A Delsarte–Yudin test of an eigenspace embedding of the Sylvester graph with all antipodes as a ground state of 1/(r² + 2) on S⁹

N = 72 classical particles lie on the unit sphere in ℝ¹⁰, and r is the chord between two. The energy E sums 1/(r² + 2) over all 2556 pairs, and E₀ is its minimum. The candidate is the vertices of the Sylvester graph, which is distance-regular with intersection array {5, 4, 2; 1, 1, 4}, projected on the eigenspace −1 of its adjacency matrix and normalized, together with their negatives.

Bounds are rounded outwards (lower ones down, upper ones up). Unlike other decimals, differences from a bound (also as percentages) use its printed value, and shares of the slack are rounded so that they add up.

A vertex has 5, 20, 10 others at graph distances 1, 2, 3. The eigenvalue equation for the inner products t_i at distance i reads 5t₁ = −1, 1 + 4t₂ = −t₁, t₁ + 2t₂ + 2t₃ = −t₂, so they are −1/5, −1/5, 2/5. Their squares sum to 18/5 over all vertices, which confirms the dimension 36/(18/5) = 10. The negatives repeat each count with the opposite sign.

With t = x·y = 1 − r²/2, a pair has f(t) = 1/(4 − 2t). The zonal polynomials of S⁹ are P₁ = t, P₂ = (10t² − 1)/9, P₃ = (4t³ − t)/3, P₄ = (56t⁴ − 24t² + 1)/33, P₅ = (224t⁵ − 140t³ + 15t)/99, … Decimals are calculated from unrounded values, and then rounded.
t | partners n | f | P₂ | P₃ | P₄ | P₅
−1 | 1 | 1/6 | 1 | −1 | 1 | −1
−2/5 | 10 | 5/24 | 1/15 | 6/125 | −293/6875 | 694/103125
−1/5 | 25 | 5/22 | −1/15 | 7/125 | 27/6875 | −2033/103125
1/5 | 25 | 5/18 | −1/15 | −7/125 | 27/6875 | 2033/103125
2/5 | 10 | 5/16 | 1/15 | −6/125 | −293/6875 | −694/103125
So E/N = ½ Σ n f = 14257/1584. The candidate's structure factors S_k = 1 + Σ n P_k are S₁ = 0, S₂ = 0, S₃ = 0, S₄ = 168/125, S₅ = 0, so it's a 3-design. Any configuration's S_k are sums of squares, and for h = Σ c_k P_k,
2E/N = 72c₀ − h(1) + Σ n (f − h) + Σ_(k≥1) c_k S_k.
A bound needs h ≤ f and c₁, c₂, … ≥ 0.

In an ideal 4-design, the 71 partners would have Σt = −1, Σt² = 31/5, Σt³ = −1, Σt⁴ = 4/5. Radau quadrature puts them at −1 and the roots of 156t² + 19t − 13, that is at −1, −0.3559, 0.2341, with weights 0.2, 29.44, 41.35. Let h touch f nearby. The divided differences of f at −1, −1/3, −1/3, 1/4, 1/4 are
order 0: 1/6, 3/14, 3/14, 2/7, 2/7
order 1: 1/14, 9/98, 6/49, 8/49
order 2: 3/98, 18/343, 24/343
order 3: 6/343, 72/2401
order 4: 24/2401
Newton's products expand as
t + 1 = 1 + P₁
(t + 1)(t + 1/3) = 13/30 + (4/3) P₁ + (9/10) P₂
(t + 1)(t + 1/3)² = 5/18 + (37/36) P₁ + (3/2) P₂ + (3/4) P₃
(t + 1)(t + 1/3)²(t − 1/4) = 1/30 + (13/48) P₁ + (199/280) P₂ + (17/16) P₃ + (33/56) P₄
So h = 36959/144060 + (1915/14406) P₁ + (20469/336140) P₂ + (57/2401) P₃ + (99/16807) P₄. The slack f − h = (24/2401)(t + 1)(t + 1/3)²(t − 1/4)²/(2 − t) is nonnegative on [−1, 1). Hence E₀/N ≥ (72c₀ − h(1))/2 = (72 × 36959/144060 − 2305/4802)/2, and
8.99589 ≤ E₀/N ≤ 9.00064.

These bounds differ by 0.00475, which is 4.2% of the 0.112 saved over random positions. Of the slack, 0.5% comes from t = −2/5, 3.5% from t = −1/5, 1.2% from t = 1/5, 11.2% from t = 2/5 and 83.6% from S₄. The candidate is not a ground state: numerical descent reaches a verified E/N ≤ 8.99687, which is below the candidate's E/N by 0.00376, or 79% of the gap. So 8.99589 ≤ E₀/N ≤ 8.99687.

Lower degrees give 8.81 (degree 1, contacts at −0.014), 8.945 (degree 2, contacts at −1, 0.074) and 8.9953 (degree 3, contacts at −0.375, 0.227).